A ladder of bounds on the lowest ¹Σ⁺, ³Σ⁺, ³Π and ¹Π levels of LiHe³⁺ at R = 2.5 bohr

Two electrons move in the continuum around fixed nuclei: Li and He are a distance R apart, where R = 2.5. In atomic units Ĥ = h₁ + h₂ + 1/r₁₂, with h = −∇²/2 − 3/r_Li − 2/r_He. Energies omit the nuclear repulsion, 6/2.5 = 2.4. The point group is C∞v, of whose rotations about the z axis only multiples of 45° are used to sort the states. In each of the sectors ¹Σ⁺ (totally symmetric), ³Σ⁺, ³Π (transforming like x) and ¹Π, the levels are E₀ ≤ E₁ ≤ …, with each multiplet counted once. Enclose E₀.

Bounds are rounded outwards (lower ones and ρ down, upper ones up). Percentage gaps come from the printed numbers.

The simplest bound unites the centres. With the hydrogen-like g_A = −∇²/2 − 5/r_A, h = (3/5)g_Li + (2/5)g_He, so dropping the repulsion and filling each g's shells gives at least −25 for singlets (1s²) and −15.625 for triplets (1s 2s). The states of h below −0.64 are counted by the eigenvalues above 1 of its Birman–Schwinger kernel. Expanding that in 1300 Sturmians, with a bound on the rest, shows that eigenvalue number 28 is at most 0.969, so there are only 27: 9×σ + 5×π + 3×δ + φ. Gaussian orbitals |i⟩ approximate those, and 4×π + 7×σ + δ more allow for correlation. Bounds on their residuals prove h ≥ Σ eᵢ|i⟩⟨i| − 0.64(1 − P), where P projects on all 44. These are the main ones used below, with their radius about the centre of charge, their mean inverse distance from each kind of centre (which shows where they sit) and their e:

orbital | √⟨r²⟩ | ⟨1/r_Li⟩ | ⟨1/r_He⟩ | e
1σ | 1.14 | 3.00 | 0.40 | −5.305
2σ | 1.62 | 0.44 | 1.95 | −3.231
3σ | 1.55 | 0.81 | 0.76 | −1.969
1π | 1.83 | 0.74 | 0.44 | −1.905
4σ | 2.5 | 0.79 | 0.30 | −1.701
2π | 2.4 | 0.47 | 0.57 | −1.387
5σ | 3.1 | 0.33 | 0.57 | −1.293
3π | 3.8 | 0.38 | 0.28 | −0.988
4π | 3.5 | 0.35 | 0.36 | −0.845

¹Σ⁺ has 16·17/2 (σ⊗σ) + 9·10/2 (π⊗π) + 4·5/2 (δ⊗δ) + 1·2/2 (φ⊗φ) = 192 configurations. ³Σ⁺ has 16·15/2 (σ⊗σ) + 9·8/2 (π⊗π) + 4·3/2 (δ⊗δ) = 162 configurations. ³Π has 16·9 (σ⊗π) + 9·4 (π⊗δ) + 4·1 (δ⊗φ) = 184 configurations. ¹Π has 16·9 (σ⊗π) + 9·4 (π⊗δ) + 4·1 (δ⊗φ) = 184 configurations. Without repulsion a configuration has its bare energy, the sum of its e. A state with an electron outside P is only known to lie above −5.305 − 0.64 = −5.945, a ceiling on every bound from these orbitals. Bazley's projection restores part of the repulsion: by Cauchy–Schwarz, 1/r₁₂ is at least the operator that is (Q r₁₂ Q)⁻¹ on a set Q of configurations and 0 elsewhere, so that replacement lowers every level.

Alone in Q, a configuration is lifted by 1/⟨r₁₂⟩, which is less than its true ⟨1/r₁₂⟩, while the others stay at their bare energies. The lowest few are:

sector | configuration | bare | ⟨r₁₂⟩ | bare + 1/⟨r₁₂⟩ | ⟨1/r₁₂⟩
¹Σ⁺ | (1σ)² | −5.305 − 5.305 = −10.610 | 0.7312 | −9.24 | 1.87
¹Σ⁺ | 1σ 2σ | −5.305 − 3.231 = −8.536 | 2.481 | −8.13 | 0.445
¹Σ⁺ | 1σ 3σ | −5.305 − 1.969 = −7.274 | 1.765 | −6.71 | 0.810
¹Σ⁺ | 1σ 4σ | −5.305 − 1.701 = −7.006 | 1.828 | −6.46 | 0.765
³Σ⁺ | 1σ 2σ | −5.305 − 3.231 = −8.536 | 2.493 | −8.13 | 0.431
³Σ⁺ | 1σ 3σ | −5.305 − 1.969 = −7.274 | 1.847 | −6.73 | 0.665
³Σ⁺ | 1σ 4σ | −5.305 − 1.701 = −7.006 | 1.884 | −6.48 | 0.635
³Σ⁺ | 1σ 5σ | −5.305 − 1.293 = −6.598 | 3.606 | −6.32 | 0.318
³Π | 1σ 1π | −5.305 − 1.905 = −7.210 | 1.797 | −6.65 | 0.673
³Π | 1σ 2π | −5.305 − 1.387 = −6.692 | 2.715 | −6.32 | 0.450
³Π | 1σ 3π | −5.305 − 0.988 = −6.293 | 3.473 | −6.01 | 0.360
³Π | 1σ 4π | −5.305 − 0.845 = −6.150 | 3.516 | −5.87 | 0.346
¹Π | 1σ 1π | −5.305 − 1.905 = −7.210 | 1.709 | −6.62 | 0.772
¹Π | 1σ 2π | −5.305 − 1.387 = −6.692 | 2.693 | −6.32 | 0.482
¹Π | 1σ 3π | −5.305 − 0.988 = −6.293 | 3.461 | −6.00 | 0.381
¹Π | 1σ 4π | −5.305 − 0.845 = −6.150 | 3.513 | −5.87 | 0.352

With Q made of all configurations of the lowest orbitals (30 s in all), each sector's first two levels are bounded as follows:

orbitals | size of Q in ¹Σ⁺ | E₀ ≥ | E₁ ≥ | size of Q in ³Σ⁺ | E₀ ≥ | E₁ ≥ | size of Q in ³Π | E₀ ≥ | E₁ ≥ | size of Q in ¹Π | E₀ ≥ | E₁ ≥
1 | 1 | −9.243 | −8.536 | 0 | −8.536 | −7.274 | 0 | −7.210 | −6.692 | 0 | −7.210 | −6.692
2 | 3 | −9.240 | −8.130 | 1 | −8.135 | −7.274 | 0 | −7.210 | −6.692 | 0 | −7.210 | −6.692
3 | 6 | −9.221 | −8.119 | 3 | −8.127 | −7.006 | 0 | −7.210 | −6.692 | 0 | −7.210 | −6.692
5 | 7 | −9.218 | −8.119 | 3 | −8.127 | −7.006 | 3 | −6.692 | −6.653 | 3 | −6.692 | −6.625
8 | 13 | −9.196 | −8.118 | 7 | −8.125 | −6.715 | 8 | −6.652 | −6.293 | 8 | −6.629 | −6.293
13 | 22 | −9.193 | −8.114 | 13 | −8.123 | −6.715 | 18 | −6.642 | −6.285 | 18 | −6.618 | −6.269
18 | 47 | −9.182 | −8.113 | 34 | −8.121 | −6.700 | 36 | −6.641 | −6.281 | 36 | −6.617 | −6.264
27 | 67 | −9.180 | −8.112 | 49 | −8.121 | −6.700 | 63 | −6.640 | −6.274 | 63 | −6.616 | −6.256
36 | 121 | −9.146 | −8.109 | 97 | −8.118 | −6.681 | 123 | −6.630 | −6.262 | 123 | −6.604 | −6.242
44 | 192 | −8.999 | −8.103 | 162 | −8.115 | −6.663 | 184 | −6.619 | −6.254 | 184 | −6.590 | −6.230

For a normalized ψ of K symmetrized correlated Gaussians, λ = ⟨Ĥ⟩ is an upper bound and r = (Ĥ − λ)ψ is the residual. If λ < ρ ≤ E₁, then (Ĥ − E₀)(Ĥ − ρ) ≥ 0, which gives Temple's E₀ ≥ λ − ‖r‖²/(ρ − λ). Even with half its kinetic energy, h is certified to stay above −10.9. So with T the electrons' kinetic energy and any s > 0, Ĥ + c ≥ (T + s)/2 for c = 21.8 + s/2. Dividing the product by Ĥ + c discounts the residual's short wavelengths, and gives the weighted bound E₀ ≥ λ − μ(ρ + c)/(ρ − λ) for a certified μ ≥ 2⟨r|(T + s)⁻¹|r⟩. Both norms are rounded up far enough to cover the rounding of λ.

¹Σ⁺ has ρ = −8.103, s = 5 and c = 24.3:

K | λ | ‖r‖² | μ | Temple's bound | weighted bound | seconds
2 | −8.697 | 35.8 | 0.397 | −69.0 | −19.523 | 0.1
4 | −8.844 | 23.0 | 0.108 | −39.9 | −11.205 | 0.2
8 | −8.882 | 13.1 | 0.0260 | −25.7 | −9.423 | 0.5
16 | −8.892 | 7.79 | 0.00564 | −18.77 | −9.008 | 1
32 | −8.8948 | 2.80 | 0.000623 | −12.44 | −8.9076 | 2.2
64 | −8.895078 | 1.02 | 4.21×10⁻⁵ | −10.19 | −8.895939 | 5.5
128 | −8.8950933 | 0.411 | 2.76×10⁻⁶ | −9.414 | −8.8951498 | 14

In the last row ρ − λ = 0.7920933, so the weighted bound subtracts 2.76×10⁻⁶·16.197/0.7920933 ≤ 0.0000565.

³Σ⁺ has ρ = −6.663, s = 5 and c = 24.3:

K | λ | ‖r‖² | μ | Temple's bound | weighted bound | seconds
4 | −7.998 | 21.1 | 0.190 | −23.9 | −10.509 | 0.2
8 | −8.088 | 13.4 | 0.0420 | −17.50 | −8.608 | 0.4
16 | −8.1074 | 6.01 | 0.00585 | −12.27 | −8.1789 | 0.8
32 | −8.11007 | 2.92 | 0.000710 | −10.13 | −8.11873 | 1.8
64 | −8.110383 | 0.928 | 5.71×10⁻⁵ | −8.752 | −8.111079 | 4.6
128 | −8.1104048 | 0.390 | 4.63×10⁻⁶ | −8.380 | −8.1104613 | 12
256 | −8.11040636 | 0.259 | 8.14×10⁻⁷ | −8.290 | −8.11041628 | 42

In the last row ρ − λ = 1.44740636, so the weighted bound subtracts 8.14×10⁻⁷·17.637/1.44740636 ≤ 0.00000992.

³Π has ρ = −6.254, s = 5 and c = 24.3 (its Gaussians also reach ³Φ, which Bazley's bound puts above −5.945):

K | λ | ‖r‖² | μ | Temple's bound | weighted bound | seconds
4 | −6.539 | 16.5 | 0.0922 | −64.5 | −12.378 | 0.3
8 | −6.591 | 8.40 | 0.0285 | −31.6 | −8.118 | 0.8
16 | −6.6095 | 4.60 | 0.00608 | −19.6 | −6.9182 | 1.8
32 | −6.6125 | 2.17 | 0.000997 | −12.67 | −6.6627 | 3.6
64 | −6.61298 | 0.991 | 0.000135 | −9.38 | −6.61977 | 7.6
128 | −6.61302 | 0.435 | 3.26×10⁻⁵ | −7.83 | −6.61466 | 19
256 | −6.613036 | 0.381 | 9.10×10⁻⁶ | −7.68 | −6.613494 | 54

In the last row ρ − λ = 0.359036, so the weighted bound subtracts 9.10×10⁻⁶·18.046/0.359036 ≤ 0.000458.

¹Π has ρ = −6.23, s = 5 and c = 24.3 (its Gaussians also reach ¹Φ, which Bazley's bound puts above −5.945):

K | λ | ‖r‖² | μ | Temple's bound | weighted bound | seconds
4 | −6.512 | 11.0 | 0.0426 | −45.6 | −9.242 | 0.3
8 | −6.563 | 10.5 | 0.0295 | −38.1 | −8.164 | 0.5
16 | −6.577 | 5.87 | 0.00750 | −23.5 | −6.968 | 1
32 | −6.5806 | 2.00 | 0.000960 | −12.29 | −6.6301 | 2.3
64 | −6.58103 | 0.856 | 0.000152 | −9.02 | −6.58886 | 5.5
128 | −6.58108 | 0.635 | 3.63×10⁻⁵ | −8.39 | −6.58295 | 15
256 | −6.581098 | 0.478 | 9.98×10⁻⁶ | −7.95 | −6.581612 | 53

In the last row ρ − λ = 0.351098, so the weighted bound subtracts 9.98×10⁻⁶·18.07/0.351098 ≤ 0.000514.

Here are the lower bounds together. In brackets is each one's gap to the best upper bound, relative to the ionization energy (the ion's ground energy, from a separate trial function, less this level's upper bound: −5.303 + 8.895 = 3.592 for ¹Σ⁺, −5.303 + 8.110 = 2.807 for ³Σ⁺, −5.303 + 6.613 = 1.310 for ³Π, −5.303 + 6.581 = 1.278 for ¹Π).

method | ¹Σ⁺ | ³Σ⁺ | ³Π | ¹Π
united centres | −25 (448%) | −15.625 (268%) | −15.625 (688%) | −25 (1441%)
bare | −10.610 (48%) | −8.536 (15%) | −7.210 (46%) | −7.210 (49%)
Bazley, one configuration | −9.243 (9.7%) | −8.135 (0.88%) | −6.692 (6.0%) | −6.692 (8.7%)
Bazley, 44 orbitals | −8.999 (2.9%) | −8.115 (0.16%) | −6.619 (0.46%) | −6.590 (0.70%)
Temple | −9.414 (14%) | −8.290 (6.4%) | −7.68 (81%) | −7.95 (107%)
weighted | −8.8951498 (0.0016%) | −8.11041628 (0.00035%) | −6.613494 (0.035%) | −6.581612 (0.040%)
E₀ ∈ | [−8.8951498, −8.8950933] | [−8.11041628, −8.11040636] | [−6.613494, −6.613036] | [−6.581612, −6.581098]

³Σ⁺ − ¹Σ⁺ is in [0.78467702, 0.78474344], and the first row whose bound on ³Σ⁺ proves that order is "bare". ³Π − ¹Σ⁺ is in [2.2815993, 2.2821138], and the first row whose bound on ³Π proves that order is "bare". ¹Π − ¹Σ⁺ is in [2.3134813, 2.3140518], and the first row whose bound on ¹Π proves that order is "bare". Adding 2.4 for the centres puts ¹Σ⁺ above −6.496, at least 0.726 above separated ground-state Li⁺ + He²⁺ (at most −(3 − 5/16)² ≤ −7.222, by a screened 1s² trial function). Adding 2.4 for the centres puts ³Σ⁺ above −5.711, at least 0.789 above separated ground-state Li²⁺ + He⁺ (−9/2 − 2 = −6.5). The lowest triplet is ³Σ⁺, as the same methods give ³Π ≥ −6.613494, ³Δ ≥ −6.050 and at least −5.945 in every other sector. The last trial functions have these means, which are not bounds (Σ runs over the electrons, and equivalent centres are averaged):

state | kinetic energy | r₁₂ | 1/r₁₂ | Σ1/r_Li | Σ1/r_He
¹Σ⁺ | 7.214 | 0.882 | 1.548 | 5.336 | 0.825
³Σ⁺ | 6.509 | 2.56 | 0.415 | 3.419 | 2.388
³Π | 5.233 | 2.31 | 0.516 | 3.523 | 0.897
¹Π | 5.246 | 2.42 | 0.505 | 3.501 | 0.914